Three qubits on a triangle with XY exchange, and one mode with tilted coupling

With Pauli matrices X, Y, Z and an untruncated oscillator a, in units of a's quantum,
H = 0.5(Z₁ + Z₂ + Z₃) + X₁X₂ + Y₁Y₂ + X₁X₃ + Y₁Y₃ + X₂X₃ + Y₂Y₃ + a†a + (0.4(X₁ − X₂ + X₃) + 0.2(Z₁ − Z₂ + Z₃))(a + a†).
Bound the ground energy E from below, by sums of squares and by constraints on the ground state's moments.

Bounds are rounded outwards (lower ones down, upper ones up). Gaps and percentages come from the printed numbers, unless stated otherwise.

H is real and commutes with the relabelling (3 → 1, 1 → 3). A Ritz state with up to 16 quanta gives E ≤ −3.56011870, which is S ≈ 1.06 below the uncoupled level at −2.500. Dropping the square A†A with A = 0.4(X₁ − X₂ + X₃) + 0.2(Z₁ − Z₂ + Z₃) + a leaves −0.6 + 0.5(Z₁ + Z₂ + Z₃) + 1.32(X₁X₂ + X₂X₃) + 0.16(X₁Z₂ + Z₁X₂ − X₁Z₃ − Z₁X₃ + X₂Z₃ + Z₂X₃) + Y₁Y₂ + Y₁Y₃ + Y₂Y₃ + 0.08(Z₁Z₂ − Z₁Z₃ + Z₂Z₃) + 0.68X₁X₃, so E ≥ −3.8956, a gap of 0.32 S.

Any other squares A†A may be dropped too, if what remains acts on the qubits alone. Letting A combine a, a† and qubit operators of the same symmetry gives −3.5864, closing 92% of that gap. Further terms in A, the best pair first, with the runners-up in brackets:
X₂a and X₂a†: −3.5620, 99% closed (in their place, the pair with X₁X₂X₃a would reach about −3.5721 and that with Z₁Z₂Z₃a −3.5786).

Allowing every A that is linear in the oscillator is the same as minimizing ⟨H⟩ over moments of degree 2 with all ⟨A†A⟩ ≥ 0, and gives −3.560153. An eigenstate also has ⟨[H, O]⟩ = 0, which that optimum violates. Of the most violated cases, these four gain most, with shares from unrounded bounds:
[H, Z₁Z₂a] = 0.2(Z₁ − Z₂) − 0.4i(Y₁Z₂ − Z₁Y₂) − 0.4Z₁Z₂X₃ − 0.2Z₁Z₂Z₃ − Z₁Z₂a + 2i(X₁Z₂Y₃a − Y₁Z₂X₃a + Z₁X₂Y₃a − Z₁Y₂X₃a) − 0.8i(Y₁Z₂a² + Y₁Z₂a†a − Z₁Y₂a² − Z₁Y₂a†a) has the mean −0.0013. Imposed alone, it closes 1.2% of what is left.
[H, Y₁Y₂a] = −0.2i(X₁Y₂ − Y₁X₂) − 0.4i(Y₁Z₂ − Z₁Y₂) − 0.4Y₁Y₂X₃ − 0.2Y₁Y₂Z₃ − i(X₁Y₂a + Y₁X₂a) − Y₁Y₂a + 2i(Y₁Z₂X₃a + Z₁Y₂X₃a) − 0.4i(X₁Y₂a² + X₁Y₂a†a − Y₁X₂a² − Y₁X₂a†a) − 0.8i(Y₁Z₂a² + Y₁Z₂a†a − Z₁Y₂a² − Z₁Y₂a†a) has the mean −9.1e-4. Imposed alone, it closes under 1% of what is left.
[H, X₁X₂X₃a] = −0.4(X₁X₂ − X₁X₃ + X₂X₃) + 0.2i(X₁X₂Y₃ − X₁Y₂X₃ + Y₁X₂X₃) − X₁X₂X₃a + i(X₁X₂Y₃a + X₁Y₂X₃a + Y₁X₂X₃a) + 0.4i(X₁X₂Y₃a² + X₁X₂Y₃a†a − X₁Y₂X₃a² − X₁Y₂X₃a†a + Y₁X₂X₃a² + Y₁X₂X₃a†a) has the mean −8.3e-4. Imposed alone, it closes under 1% of what is left.
[H, Z₁Z₂Z₃a] = −0.2(Z₁Z₂ − Z₁Z₃ + Z₂Z₃) − 0.4i(Y₁Z₂Z₃ − Z₁Y₂Z₃ + Z₁Z₂Y₃) − Z₁Z₂Z₃a − 0.8i(Y₁Z₂Z₃a² + Y₁Z₂Z₃a†a − Z₁Y₂Z₃a² − Z₁Y₂Z₃a†a + Z₁Z₂Y₃a² + Z₁Z₂Y₃a†a) has the mean 0.0010. Imposed alone, it closes under 1% of what is left.
A ground state has ⟨O†[H, O]⟩ ≥ 0 as well, since O cannot lower its energy. One case limits the fourth moment:
O = a²: ⟨0.8(X₁a†²a − X₂a†²a + X₃a†²a) + 0.4(Z₁a†²a − Z₂a†²a + Z₃a†²a) + 2a†²a²⟩ ≤ 0.

In the table O runs over the products whose commutator fits the degree, and ⟨Oᵢ†[H, Oⱼ]⟩ is a positive matrix. A row keeps the bound from a subset of its constraints if that came out higher.
constraints | moments | lower bound | gap/S | time
degree 2: squares | 127 | −3.560153 | 3.2e-5 | 40 ms
and [H, O] | 127 | −3.5601218 | 2.9e-6 | 50 ms
and O†[H, O] | 127 | −3.5601209 | 2.1e-6 | 0.4 s
degree 4: squares alone | 311 | −3.560153 | 3.2e-5 | 0.2 s
and O†[H, O] for O = a² | 311 | −3.560146 | 2.6e-5 | 0.3 s
and [H, O] | 311 | −3.56011960 | 8.5e-7 | 0.4 s
and O†[H, O] | 311 | −3.56011960* | 8.5e-7 | 8 s
*Proved, but the solver was too inaccurate to tell whether these constraints give more.
Squares of degree 4 alone gain nothing, as their quartic terms cannot cancel. The solver's residuals are bounded with the ground state's ‖aᵏψ‖ ≤ 1.8ᵏ, which follows from taking those powers for O. Maximizing ⟨H⟩ under the last row's constraints gives E ≤ −3.5586 with no trial state.

With ⟨H⟩ held below the Ritz bound, the sixth row encloses these moments of the equal mixture of ground states:
moment | first row's optimum (uncertified) | proved
⟨Z₁⟩ | −0.594 | [−0.5942, −0.5941]
⟨Z₂⟩ | 0.158 | [0.1583, 0.1584]
⟨X₁X₂⟩ | −0.762 | [−0.7621, −0.7620]
⟨Y₁Y₂⟩ | −0.315 | [−0.3150, −0.3149]
⟨X₁X₃⟩ | 0.590 | [0.5896, 0.5897]
⟨Y₁Y₃⟩ | 0.001 | [0.0006, 0.0007]
⟨X₁a⟩ | −0.888 | [−0.8882, −0.8881]
⟨Z₁a⟩ | −0.696 | [−0.6966, −0.6964]
⟨X₂a⟩ | 1.062 | [1.0616, 1.0617]